A parabolic quantum dot with Dresselhaus coupling in a magnetic field

An electron in the continuum plane has H = ½π² + 1.125r² + 0.75(σ_xπ_x − σ_yπ_y), with π = p + 2(−y, x) for a field B = 4, Pauli matrices σ and ħ = m = e = 1. Enclose E, the lowest level with J = L_z − σ_z/2 = −1/2.

Bounds, including intermediate ones, are rounded outwards (lower ones down, upper ones up). Relative gaps and percentages come from the printed numbers.

The Fock–Darwin frequencies are Ω = √(2.25 + 4) = 2.5 and Ω ± B/2 = 4.5 and 0.5. With n₊ and n₋ circular quanta, L_z = n₊ − n₋ and the energy is 2.5 + 4.5n₊ + ½n₋. The coupling raises n₊ while turning ↓ to ↑, with the squared element (0.75·4.5)²(n₊ + 1)/2.5 = 4.55625(n₊ + 1), and raises n₋ while turning ↑ to ↓, with 0.05625(n₋ + 1). The sector is a chain with energies aᵢ and bonds bᵢ from i to i + 1:
i | n₊, n₋, spin | aᵢ | bᵢ²
0 | 0, 0, ↑ | 2.5 | 0.05625
1 | 0, 1, ↓ | 3 | 4.55625
2 | 1, 1, ↑ | 7.5 | 0.1125
3 | 1, 2, ↓ | 8 | 9.1125
4 | 2, 2, ↑ | 12.5 | 0.16875
5 | 2, 3, ↓ | 13 | 13.66875
6 | 3, 3, ↑ | 17.5 | 0.225
7 | 3, 4, ↓ | 18 | 18.225

Read as a gauge field, the coupling costs 0.5625, and the diamagnetic inequality gives H ≥ 1.5 − 0.5625 = 0.9375. Completing a square on each mode instead leaves 2.5 − 1.0125 for ↓ and 2.5 − 0.1125 for ↑, so H ≥ 1.4875.

Cutting the chain gives upper bounds. For lower bounds, Cauchy–Schwarz trades each bond b of the tail for shifts −w and −b²/w of its two sites. If the tail then stays above ε, there are at most as many levels below ε as negative pivots dᵢ = aᵢ − ε − bᵢ²/dᵢ₊₁.

Keep 3 sites, with w alternating between 0.023 and 0.92 from b₂ on. Site 3 becomes 8 − 0.92 − 0.1125/0.023 ≥ 2.1886, and site 4 becomes 12.5 − 0.023 − 9.1125/0.92 ≥ 2.5721. Every two sites these rise by 2.6 and 0.048. At ε = 2.0397:
  d₂ = 5.4603 − 0.023 ≈ 5.4373
  d₁ = 0.9603 − 4.55625/5.4373 ≈ 0.122338
  d₀ = 0.4603 − 0.05625/0.122338 ≈ 0.00051
With no negative pivots, E ≥ 2.0397. The plain cut at ε = 2.0423 has
  d₂ = 5.4577
  d₁ = 0.9577 − 4.55625/5.4577 ≈ 0.1228703
  d₀ = 0.4577 − 0.05625/0.1228703 ≈ −0.000100
With one negative pivot, E ≤ 2.0423.

Keep 6 sites, with w alternating between 0.92 and 0.015 from b₅ on. Site 6 becomes 17.5 − 0.015 − 13.66875/0.92 ≥ 2.627663043, and site 7 becomes 18 − 0.92 − 0.225/0.015 ≥ 2.080000000. Every two sites these rise by 0.048 and 1.3. At ε = 2.039891546:
  d₅ = 10.960108454 − 0.92 ≈ 10.0401
  d₄ = 10.460108454 − 0.16875/10.0401 ≈ 10.4433009
  d₃ = 5.960108454 − 9.1125/10.4433009 ≈ 5.08753951
  d₂ = 5.460108454 − 0.1125/5.08753951 ≈ 5.4379956036
  d₁ = 0.960108454 − 4.55625/5.4379956036 ≈ 0.1222537862
  d₀ = 0.460108454 − 0.05625/0.1222537862 ≈ 0.0000000046
With no negative pivots, E ≥ 2.039891546. The plain cut at ε = 2.039891603 has
  d₅ = 10.960108397
  d₄ = 10.460108397 − 0.16875/10.96011 ≈ 10.44471165
  d₃ = 5.960108397 − 9.1125/10.44471165 ≈ 5.08765731
  d₂ = 5.460108397 − 0.1125/5.08765731 ≈ 5.4379960586
  d₁ = 0.960108397 − 4.55625/5.4379960586 ≈ 0.1222537993
  d₀ = 0.460108397 − 0.05625/0.1222537993 ≈ −0.0000000031
With one negative pivot, E ≤ 2.039891603.

In exact arithmetic, with gaps relative to the oscillator energy 2.5:
sites | first w | lower | upper | relative gap | seconds
1 | 0.52 | 1.97 | 2.51 | 0.22 | 0.03
2 | 0.92 | 1.97 | 2.41 | 0.18 | 0.04
3 | 0.023 | 2.0397 | 2.0423 | 0.0010 | 0.04
4 | 0.92 | 2.03986 | 2.04025 | 1.6e-4 | 0.04
5 | 0.017 | 2.03989153 | 2.03989221 | 2.7e-7 | 0.04
6 | 0.92 | 2.039891546 | 2.039891603 | 2.3e-8 | 0.05

The eigenstate's weights on sites 0 to 5 are about 0.1870, 0.7040, 0.1084, 4.7e-4, 3.9e-5 and 6.5e-8 (uncertified). They give ⟨σ_z⟩ ≈ −0.409. Second-order perturbation theory from site 0 gives 2.5 − 0.05625/0.5 ≈ 2.388, which is above the best upper bound by 14% of 2.5.

The lowest level at six values of J:
J | without the coupling | lower | upper
3/2 | 7 | 5.48288 | 5.48289
1/2 | 2.5 | 1.64703 | 1.64704
−1/2 | 2.5 | 2.03989 | 2.03990
−3/2 | 3 | 2.46283 | 2.46284
−5/2 | 3.5 | 2.89928 | 2.89929
−7/2 | 4 | 3.34389 | 3.34390
Of these, J = 1/2 is the lowest. Any other J has n₊ ≥ 2 or n₋ ≥ 4, so its quanta carry at least 2. Completing squares with a share 0.7 of that energy absorbs the coupling, and leaves at least 2.5 + 0.3·2 + min(−1.0125/0.7, −0.1125/0.7) ≥ 1.653, so J = 1/2 is the ground state.